A particle in a convex hexagon

The vertices are A(0, 0), B(3, 0), C(4, 1), D(2, 2), E(1, 2) and F(0, 1). Bound the lowest eigenvalue λ of the continuum −∇² with hard walls.

Bounds are rounded outwards (lower ones down, upper ones up), and mean energies are rounded up. Gaps and errors come from the printed bounds.

Each side has a linear function d that vanishes on it, and a point's distance from it is d/|∇d|.

side | function | length | value at (3/2, 1) | length/distance
AB | d₁ = y | 3 | 1 | 3
BC | d₂ = y + 3 − x | √2 | 5/2 | 4/5
CD | d₃ = 6 − x − 2y | √5 | 5/2 | 2
DE | d₄ = 2 − y | 1 | 1 | 1
EF | d₅ = x + 1 − y | √2 | 3/2 | 4/3
FA | d₆ = x | 1 | 3/2 | 2/3

The area is S = 6, the perimeter P = 10.0645, and the last column adds up to Q = 8.8000. As d₁ + d₄ = 2, the inradius is R ≤ 2/(1 + 1) ≤ 1.000. With j = 2.4048255… the first zero of J₀, the classical inequalities for convex regions give:

name | inequality | bound
Hersch | λ ≥ (π/2R)² | 2.467
Makai | λ ≥ (πP/4S)² | 1.735
Faber–Krahn | λ ≥ πj²/S | 3.028
Pólya–Szegő | λ ≤ j²Q/2S | 4.242
Pólya | λ ≤ (πP/2S)² | 6.943

Next, |∇ψ|² = (1/10)(∂xψ + 3∂yψ)² + (1/10)(3∂xψ − ∂yψ)². The longest chords in these directions are (2/3)×(1, 3) (between E and (1/3, 0)) and 1×(3, −1) (between F and B). On a chord t×v, the squared derivative along v costs at least π²/t², so λ ≥ π²(9/40 + 1/10) ≥ 3.207.

Barta's bound is the infimum of −∇²φ/φ for a positive φ. With φ = d₁^0.9 d₂^0.1 d₃ d₅^0.5 d₆^0.6 that ratio is

0.09/d₁² + 0.18/d₂² + 0.5/d₅² + 0.24/d₆² − 0.18/(d₁d₂) + 3.6/(d₁d₃) + 0.9/(d₁d₅) + 0.2/(d₂d₃) + 0.2/(d₂d₅) + 0.12/(d₂d₆) − 1/(d₃d₅) + 1.2/(d₃d₆) − 0.6/(d₅d₆).

Exact Bernstein coefficients on 13 triangles show it to be at least 2.26. At (1.4, 1.2), where d = (1.2, 2.8, 2.2, 0.8, 1.2, 1.4), it is 2.266. This bound is below Faber–Krahn's.

Crouzeix–Raviart elements prove λ₂ ≥ 6.83, so Temple's bound is mean − variance/(6.83 − mean). The trial states are d₁d₂d₃d₄d₅d₆ times a polynomial. The mean energy and variance below belong to the polynomial that is best for Temple, and Rayleigh's upper bound has its own.

degree | terms | mean | variance | Temple | Rayleigh | gap/Rayleigh | time
0 | 1 | 4.548 | 10.13 | 0.108 | 4.548 | 98% | 9 ms
1 | 3 | 4.152 | 6.982 | 1.544 | 4.090 | 62% | 10 ms
2 | 6 | 3.965 | 5.348 | 2.098 | 3.869 | 46% | 10 ms
4 | 15 | 3.947 | 4.24 | 2.476 | 3.787 | 35% | 30 ms
6 | 28 | 3.8938 | 3.256 | 2.784 | 3.767 | 26% | 40 ms
8 | 45 | 3.851 | 2.608 | 2.975 | 3.7612 | 21% | 60 ms

Lehmann–Goerisch with 641 quintic finite-element functions gives 3.756642 ≤ λ ≤ 3.756651. Measured from the latter, Temple's error at degree 8 is about 170 times Rayleigh's. At D, with 153.4°, ψ grows as r^1.17, but these polynomials as r².